An electron in a plane with charges 1 and −0.25 at a separation of 1: a lower bound from the local energy, built term by term

An electron moves in the xz plane around two fixed point charges on the z axis: A, of charge 1, at z = −0.5, and B, of charge −0.25, at z = 0.5. Its distances are a from A and b from B. E is the ground-state energy. In atomic units, without the constant Coulomb energy between A and B,
  H = −∇²/2 + V, with V = 1/(4b) − 1/a.
A large variational calculation gives E ≈ −1.73266 (computed), and the continuum starts at 0. The task is to prove a lower bound without a basis set.

The configurations are |a − b| ≤ 1 ≤ a + b. Let c = (a² + b² − 1)/(2ab), the cosine of the angle between the directions to A and B. The lowest state is unique and has no nodes, so it is a function of a and b. With Δ = ∇²,
  |∇a|² = 1, |∇b|² = 1, ∇a·∇b = c, Δa = 1/a, Δb = 1/b.

The local energy of φ = exp(−S) is
  W = Hφ/φ = V + ΔS/2 − |∇S|²/2.
For any state ψ of this form, integration by parts gives ⟨ψ|H − W|ψ⟩ = ∫|∇ψ − ψ∇φ/φ|²/2 ≥ 0, so E ≥ inf W (Barta's inequality). Here S must be finite inside the region. It may have cusps, but no kink across a line, which would add a delta function to W. W is concave in the coefficients of S, so optimizing them is a convex problem with one constraint for each configuration, and only a few constraints are active. Adding a multiple of f to S changes W at the rate Δf/2 − ∇S·∇f. It can raise the best bound by at most its coefficient times the sum of these rates, weighted by the active constraints' Lagrange multipliers. Limits are for ε → 0⁺. Where W diverges, the constraint is that its leading coefficient is not negative, and the rates are those of that coefficient. The rates use the printed coefficients. Multipliers and optimized values are only computed. The multipliers add up to 1, apart from those where W diverges, and negligible ones are left out. “Proved” means that W ≥ the bound, with its denominators cleared, was verified rigorously for all configurations by Bernstein subdivision. Proved bounds are rounded down, and the gaps and their percentages come from the bounds and E as printed.

Start with S = αa + βb, for which
  W = (α − 2)/(2a) + (2β + 1)/(4b) − α²/2 − β²/2 − αβc.
With β = −0.07 and α = 2.01, E ≥ −1.882 is proved, which leaves a gap of 0.15 to the computed E.
At the optimum, the active constraints are:
  (1) a = 1/ε, b = 1/ε + 1 (far away, on the axis, on the side of A): W → −α²/2 − αβ − β²/2, multiplier 0.58
  (2) a = 0.105, b = 0.895 (between A and B, on the side of A): multiplier 0.42
Constraint (2) lies on a = 0.5 + 0.5ℓ, b = 0.5 − 0.5ℓ for some ℓ, where
  W = −(α − β)²/2 + (α − 2)/(1 + ℓ) + (2β + 1)/(2(1 − ℓ)).

Each new term comes from a scan of simple ones, with constants sized from the variational wave function. Every candidate in turn is added, with all the coefficients roughly optimized, and one is picked by how much of the gap it closes, with a penalty for a long Δf. The other candidates shown are sampled afterwards, favouring those that gain, but leaving out any that beat it or nearly tie. Pairs of the candidates shown are tried too, though some may be skipped. A pair is kept only if it looks clearly better than those tried that include the term picked and have no tiny coefficient. The search also tries dropping a term that it added earlier, or changing any constant in it. These tries are reported only when they are adopted.

Round 1. About 55 candidates are tried for a term γf, including these:
  f = ln(1.5 − a + b), Δf = −1/(a(1.5 − a + b)) + 1/(b(1.5 − a + b)) + 2(c − 1)/(1.5 − a + b)².
  f = ln(2 + a), Δf = 1/(a(2 + a)) − 1/(2 + a)².
  f = ln(0.5 + ab), Δf = −2(1 − 2a² − 2b²)/(ab(1 + 2ab)²).
  f = (a − b)⁴, Δf = 4(a − b)³/a − 4(a − b)³/b + 24(1 − c)(a − b)².
  f = a/(1 + b), Δf = 1/(a(1 + b)) − a/(b(1 + b)²) − 2c/(1 + b)² + 2a/(1 + b)³.
  f = ab/(2 + ab), Δf = 2(1 − 2a² − 2b²)(ab − 2)/(ab(2 + ab)³).
  f = b/(2 + a), Δf = 1/(b(2 + a)) − b/(a(2 + a)²) − 2c/(2 + a)² + 2b/(2 + a)³.
With all the coefficients optimized again:
  f | rates at (1), (2) | weighted sum | best γ | bound
  ln(1.5 − a + b) | 0, −0.40 | −0.17 | −0.26 | −1.837
  ln(2 + a) | 0, 1.2 | 0.50 | 0.26 | −1.801
  ln(0.5 + ab) | 0, 1.9 | 0.80 | 0.043 | −1.846
  (a − b)⁴ | 0, 15 | 6.3 | 0.0031 | −1.865
  a/(1 + b) | 0, 1.6 | 0.67 | 0.17 | −1.764
  ab/(2 + ab) | 0, 0.63 | 0.26 | 0.13 | −1.846
  b/(2 + a) | 0, 1.0 | 0.42 | 0.27 | −1.774
Keep a/(1 + b), so that S = αa + βb + γa/(1 + b).
With γ = 0.18, β = −0.04 and α = 1.915, E ≥ −1.765 is proved, which leaves a gap of 0.032.
At the optimum, the active constraints are:
  (1) a = 0.244, b = 1.029 (on the side of A): multiplier 0.97
  (2) a = 1/ε + 1, b = 1/ε (far away, on the axis, on the side of B): W → −α²/2 − αβ − β²/2, multiplier 0.03

Round 2. About 50 candidates are tried for a term δf, including these:
  f = 1/(a + b), Δf = −1/(a(a + b)²) − 1/(b(a + b)²) + 4(1 + c)/(a + b)³.
  f = ln(1.5 − a + b).
  f = ln(a + b), Δf = 1/(ab(a + b)²).
  f = (a − b)³, Δf = −3a²/b + 21a + 3b²/a − 21b − 12ac + 12bc.
  f = ln(0.5 + ab).
  f = ln(2 + (a − b)²), Δf = 2(2 − 5a² + 10ab − 5b²)/(ab(2 + a² − 2ab + b²)²).
  f = a²/(1 + a²), Δf = −4(a² − 1)/(1 + a²)³.
With all the coefficients optimized again:
  f | rates at (1), (2) | weighted sum | best δ | bound
  1/(a + b) | 1.1, 0 | 1.1 | 0.019 | −1.752
  ln(1.5 − a + b) | −0.14, 0 | −0.14 | −0.17 | −1.741
  ln(a + b) | −0.67, 0 | −0.65 | −0.032 | −1.748
  (a − b)³ | −3.6, 0 | −3.5 | −0.0036 | −1.754
  ln(0.5 + ab) | −0.68, 0 | −0.66 | −0.0097 | −1.759
  ln(2 + (a − b)²) | 0.31, 0 | 0.30 | 0.053 | −1.748
  a²/(1 + a²) | 0.72, 0 | 0.70 | 0.010 | −1.760
Keep ln(1.5 − a + b), so that S = αa + βb + γa/(1 + b) + δ ln(1.5 − a + b).
With δ = −0.17, γ = 0.17, β = 0.019 and α = 1.8471, E ≥ −1.7413 is proved, which leaves a gap of 0.0086.
At the optimum, the active constraints are:
  (1) a = 0.434, b = 0.676 (on the side of A): multiplier 0.44
  (2) a = 0.14, b = 1.14 (on the axis, on the side of A): multiplier 0.42
  (3) a = 1/ε + 1, b = 1/ε (far away, on the axis, on the side of B): W → −α²/2 − αβ − β²/2, multiplier 0.14
Constraint (2) lies on a = b − 1, where
  W = (10β + 4δ + 5)/(20b) + γ/(2(1 + b)(b − 1)) − γ(b − 1)/(2b(1 + b)²) − γ/(1 + b)² + γ(b − 1)/(1 + b)³ + (5α − 2δ − 10)/(10(b − 1)) − (α + β + γ/(1 + b) − γ(b − 1)/(1 + b)²)²/2.

Round 3. About 50 candidates are tried for a term ηf, including these:
  f = a/(3 + b), Δf = 1/(a(3 + b)) − a/(b(3 + b)²) − 2c/(3 + b)² + 2a/(3 + b)³.
  f = ln(2 + a + b), Δf = 1/(a(2 + a + b)) + 1/(b(2 + a + b)) − 2(1 + c)/(2 + a + b)².
  f = ab/(a + b), Δf = −(2ab − a⁴ − a³b − ab³ − b⁴)/(ab(a + b)³).
  f = ln(0.5 + a + b), Δf = 2(2 + a + b)/(ab(1 + 2a + 2b)²).
With all the coefficients optimized again:
  f | rates at (1), (2), (3) | weighted sum | best η | bound
  a/(3 + b) | −0.27, 0.35, 0 | 0.028 | 0.083 | −1.7394
  ln(2 + a + b) | 0.32, −0.15, 0 | 0.078 | 0.080 | −1.7380
  ab/(a + b) | −0.77, 0.80, −0.93 | −0.13 | −0.0023 | −1.7408
  ln(0.5 + a + b) | 0.545, −0.559, 0 | 0.0050 | no gain (meaning under about 1% of what is left to gain)
Keep ln(2 + a + b), so that S = αa + βb + γa/(1 + b) + δ ln(1.5 − a + b) + η ln(2 + a + b).
With η = 0.08, δ = −0.232, γ = 0.079, β = 0.0167 and α = 1.8411, E ≥ −1.7381 is proved, which leaves a gap of 0.0054.
At the optimum, the active constraints are:
  (1) a = 0.37, b = 1.37 (on the axis, on the side of A): multiplier 0.65
  (2) a = 0.265, b = 0.735 (between A and B, on the side of A): multiplier 0.35
  (3) a = ε, b = 1 + ε (at A): εW → α/2 + γ/4 − δ/5 + η/6 − 1, multiplier 0.93
  (4) a = 1 + ε, b = ε (at B): εW → β/2 − γ/2 + δ + η/6 + 1/4, multiplier 0.083

Round 4. About 45 candidates are tried for a term ζf, including these:
  f = b/(2 + a).
  f = ln(a + b).
  f = ln(2 + (a − b)²).
  f = ab/(2 + a + b), Δf = a/(b(2 + a + b)) + b/(a(2 + a + b)) + 2c/(2 + a + b) − a(3 + 2c)/(2 + a + b)² − b(3 + 2c)/(2 + a + b)² + 4ab(1 + c)/(2 + a + b)³.
With all the coefficients optimized again:
  f | rates at (1), (2), (3), (4) | weighted sum | best ζ | bound
  b/(2 + a) | −0.594, 1.52, −0.125, 0.167 | 0.044 | 0.0068 | −1.7378
  ln(a + b) | −1.9, 2.6, 0.5, 0.5 | 0.18 | 0.0049 | −1.7376
  ln(2 + (a − b)²) | −0.66, 2.7, −0.33, −0.33 | 0.18 | 0.017 | −1.7359
  ab/(2 + a + b) | −0.23, −0.20, 0.17, 0.17 | −0.047 | −0.0094 | −1.7377
Keep ln(2 + (a − b)²), so that S = αa + βb + γa/(1 + b) + δ ln(1.5 − a + b) + η ln(2 + a + b) + ζ ln(2 + (a − b)²).
With ζ = 0.017, η = 0.16, δ = −0.264, γ = 0.0039, β = −0.01 and α = 1.8507, E ≥ −1.7361 is proved, which leaves a gap of 0.0034.
At the optimum, the active constraints are:
  (1) a = 0.44, b = 1.3 (on the side of A): multiplier 0.7
  (2) a = 0.07, b = 0.93 (between A and B, on the side of A): multiplier 0.15
  (3) a = 0.51, b = 0.49 (between A and B, on the side of B): multiplier 0.1
  (4) a = 0.88, b = 0.86 (on the side of B): multiplier 0.05
  (5) a = 1 + ε, b = ε (at B): εW → β/2 − γ/2 + δ − ζ/3 + η/6 + 1/4, multiplier 0.072

Round 5. The term a/(1 + b) now adds little, as the others alone can reach −1.7359.
Drop it, so that S = αa + βb + δ ln(1.5 − a + b) + η ln(2 + a + b) + ζ ln(2 + (a − b)²).
With ζ = 0.017, η = 0.17, δ = −0.2663, β = −0.0126 and α = 1.8485, E ≥ −1.7361 is proved, which leaves a gap of 0.0034.
At the optimum, the active constraints are:
  (1) a = 0.44, b = 1.3 (on the side of A): multiplier 0.46
  (2) a = 0.88, b = 0.86 (on the side of B): multiplier 0.36
  (3) a = 0.07, b = 0.93 (between A and B, on the side of A): multiplier 0.18
  (4) a = 1 + ε, b = ε (at B): εW → β/2 + δ − ζ/3 + η/6 + 1/4, multiplier 0.072

Round 6. About 45 candidates are tried for a term γf, including these:
  f = ln(2 + ab), Δf = −2(1 − 2a² − 2b²)/(ab(2 + ab)²).
  f = b²/(2 + b²), Δf = −8(b² − 2)/(2 + b²)³.
  f = (a − b)⁴.
  f = ln(a + b).
  f = ln(1.3 + a − b), Δf = 1/(a(1.3 + a − b)) − 1/(b(1.3 + a − b)) + 2(c − 1)/(1.3 + a − b)².
  f = 1/(a + b).
With all the coefficients optimized again:
  f | rates at (1), (2), (3), (4) | weighted sum | best γ | bound
  ln(2 + ab) | −0.50, −0.46, 1.8, 0.25 | −0.054 | −0.0031 | −1.7358
  b²/(2 + b²) | −0.538, −0.0101, 1.13, 0 | −0.048 | −0.0032 | −1.7359
  (a − b)⁴ | 1.3, 0.0031, 11, −2 | 2.4 | 0.00013 | −1.7357
  ln(a + b) | −1.67, −1.27, 7.68, 0.5 | 0.19 | 0.0060 | −1.7350
  ln(1.3 + a − b) | −0.54, −1.5, −4.7, −0.22 | −1.7 | −0.00019 | −1.7356
  1/(a + b) | 1.3, 0.98, −7.7, −0.5 | −0.47 | −0.0022 | −1.7351
Keep ln(a + b), so that S = αa + βb + δ ln(1.5 − a + b) + η ln(2 + a + b) + ζ ln(2 + (a − b)²) + γ ln(a + b).
With γ = 0.006, ζ = 0.017, η = 0.127, δ = −0.2666, β = −0.00377 and α = 1.85673, E ≥ −1.7351 is proved, which leaves a gap of 0.0024.

In all, S = 1.85673a − 0.00377b − 0.2666 ln(1.5 − a + b) + 0.127 ln(2 + a + b) + 0.017 ln(2 + (a − b)²) + 0.006 ln(a + b)
gives E ≥ −1.7351. The gap is 1.6% of the first one, and 0.14% of the binding energy. Optimized, all the terms give −1.7350, and leaving out one that was added earlier would give:
  without ln(1.5 − a + b): −1.7491
  without ln(2 + a + b): −1.7498
  without ln(2 + (a − b)²): −1.7378